Free energy of the hard-core lattice gas on the quartz net

The infinite quartz net has sites A, B and C in each cell (x,y,z). The bonds are A–B, A–B(−1,0,0), A–C(−1,0,−1), A–C(0,−1,−1), B–C, B–C(0,−1,0) and their translates, where a bare letter means cell 0. Each site holds n = 0 or 1 particles. The Boltzmann weight has a factor (1 − nᵢnⱼ) for each bond and (1/4)^nᵢ for each site. Z sums these weights on a box of N sites with free boundaries. Bound p = lim (ln Z)/N, which is −βf per site.

Bounds are rounded outwards (lower ones down, upper ones up), and the gaps between them come from the printed numbers.

Label sublattices by z mod 2, and give the states 0, 1 independent probabilities (1, 0) on A₀, B₁ and C₀; (4/5, 1/5) on A₁, B₀ and C₁, which breaks no exclusion. By Gibbs–Bogoliubov, p is at least any state's entropy plus its mean log weight, here 0.2502 + (1/10) ln(1/4), so p ≥ 0.1115.

Order the sites by z, then y, then x, then letter, and write the weight as a product of one factor W per site, which depends on that site and on a few earlier ones, its shield. Summing over the last site turns its W into a number R(shield), and so on backwards, so each site multiplies Z by between min R and max R. Moving a positive factor from some sites in one W to their translates in another leaves p unchanged, and can make R more even. Each site is numbered 0, and its shield 1, 2, … is the first k of its list, but always includes those before the semicolon, with which it interacts.
A: B(−1,0,0), C(−1,0,−1), C(0,−1,−1); C(0,−1,0), C(0,0,−1), C(1,−1,−1), C(1,−1,0), C(1,0,−1), C(0,1,−1), C(−1,1,−1), C(2,−1,−1)
B: A, C(0,−1,0); C(0,0,−1), C(1,−1,−1), C(1,−1,0), C(1,0,−1), C(0,1,−1), C(−1,1,−1), C(2,−1,−1), C(−1,0,0), C(2,−1,0)
C: B; C(1,−1,0), C(0,1,−1), C(−1,1,−1), C(0,0,−1), C(1,0,−1), C(−1,0,0), C(2,−1,0), C(0,−1,0), C(−1,2,−1), C(1,1,−1)
States that break an exclusion within the shield cannot occur, and are left out.

With nothing moved, only the sites that interact with site 0 matter.
A: W = (1 − n₀n₁)(1 − n₀n₂)(1 − n₀n₃) · (1/4)^n₀, so R(000) = 1 + 1/4 = 5/4, and otherwise R = 1.
B: W = (1 − n₀n₁)(1 − n₀n₂) · (1/4)^n₀, so R(00) = 1 + 1/4 = 5/4, R(01) = R(10) = R(11) = 1.
C: W = (1 − n₀n₁) · (1/4)^n₀, so R(0) = 1 + 1/4 = 5/4, R(1) = 1.
Hence 1 × 1 × 1 ≤ e^(3p) ≤ 5/4 × 5/4 × 5/4, and 0.000 ≤ p ≤ 0.224.

At k = 1, move factors from 1 of A to 0 of B; 2 of A to 0 of C; 3 of A to 0 of C; 1 of B to 0 of A; 2 of B to 0 of C and 1 of C to 0 of B.
A: W = (1 − n₀n₁)(1 − n₀n₂)(1 − n₀n₃) · (1/4)^n₀ · (15/14)^(n₁ + n₂ + n₃) · (11/12)^n₀, so R(000) = 1 + 0.229 = 1.229, R(001) = R(010) = R(100) = 1.071, R(011) = R(101) = R(110) = 1.148, R(111) = 1.230.
B: W = (1 − n₀n₁)(1 − n₀n₂) · (1/4)^n₀ · (14/15)^n₀ · (12/11)^(n₁ + n₂) · (5/6)^n₀, so R(00) = 1 + 7/36 = 43/36, R(01) = R(10) = 12/11, R(11) = 144/121.
C: W = (1 − n₀n₁) · (1/4)^n₀ · (14/15)^(2n₀) · (11/12)^n₀ · (6/5)^n₁, so R(0) = 1 + 0.200 = 1.200, R(1) = 1.200.
Hence, rounding outwards, 1.071 × 12/11 × 1.199 ≤ e^(3p) ≤ 1.230 × 43/36 × 1.200, and 0.112 ≤ p ≤ 0.190.

At k = 4, move factors from 1 of A to 0 of B; 2 of A to 0 of C; 3 of A to 0 of C; 1 of B to 0 of A; 2 of B to 0 of C; 1 of C to 0 of B and 1,2 of B to 0,4 of A.
A: W = (1 − n₀n₁)(1 − n₀n₂)(1 − n₀n₃) · (1/4)^n₀ · (14/13)^(n₁ + n₂ + n₃) · (5/6)^(n₀ − n₀n₄), so R(0000) = 1 + 0.208 = 1.208, R(0001) = 1 + 0.250 = 1.250, R(0110) = R(0111) = R(1010) = R(1011) = R(1100) = R(1101) = 1.160, R(1110) = R(1111) = 1.249, and otherwise R = 1.077.
B: W = (1 − n₀n₁)(1 − n₀n₂) · (1/4)^n₀ · (13/14)^n₀ · (6/5)^(n₁ − n₁n₂ + n₂) · (11/13)^n₀, so R(0000) = R(0001) = R(0010) = R(0011) = 1 + 11/56 = 67/56, and otherwise R = 6/5.
C: W = (1 − n₀n₁) · (1/4)^n₀ · (13/14)^(2n₀) · (5/6)^n₀ · (13/11)^n₁, so R(1000) = R(1001) = R(1010) = R(1011) = R(1100) = R(1101) = R(1110) = R(1111) = 1.182, and otherwise R = 1.180.
Hence, rounding outwards, 1.076 × 67/56 × 1.179 ≤ e^(3p) ≤ 1.250 × 6/5 × 1.182, and 0.139 ≤ p ≤ 0.191.

Next, arbitrary moved factors are optimized for each side separately, the lower one by a local search. The upper bound is then the Markov entropy decomposition, which replaces the entropy per site by that of a site given its shield. Gaps are relative to Δ ≈ 0.168, the midpoint of the best bounds.
k | shield states | p ≥ | p ≤ | gap/Δ | time
1 | 14 | 0.164 | 0.189 | 15% | 0.1 s
2 | 16 | 0.164 | 0.182 | 11% | 0.1 s
3 | 24 | 0.164 | 0.181 | 10% | 0.1 s
4 | 48 | 0.1642 | 0.1689 | 2.8% | 0.1 s
5 | 96 | 0.1667 | 0.1687 | 1.2% | 0.1 s
7 | 384 | 0.16754 | 0.16816 | 0.37% | 0.3 s
9 | 1,408 | 0.16760 | 0.16782 | 0.13% | 1 s
11 | 5,632 | 0.16769 | 0.16781 | 0.071% | 14 s

Adding C(0,−1,0) for A, C(1,−1,−1) for B and C(−1,1,−1) for C at k = 4 divides the gap by 3.6. The Bethe approximation, 0.16775, is not excluded by the bounds. At k = 7, the upper bound is 0.224 with nothing moved, 0.1883 with one-site factors, 0.16850 with pairs and 0.16816 with triples, as with all factors.

The local distribution that attains the k = 11 upper bound has, uncertified, ⟨nᵢ⟩ = 0.121, against 0.100 in the product state. With the weight (1/4)^(nᵢ) changed to w^(nᵢ), the bounds on p are these.
w | product state ≥ | k = 7 ≥ | k = 7 ≤
1/10 | 0.031 | 0.081921 | 0.081962
1/6 | 0.051 | 0.12370 | 0.12391
1/5 | 0.060 | 0.14217 | 0.14251
1/4 | 0.111 | 0.16754 | 0.16816
1/3 | 0.143 | 0.2049 | 0.2062
2/5 | 0.168 | 0.2313 | 0.2334
3/5 | 0.235 | 0.2978 | 0.3029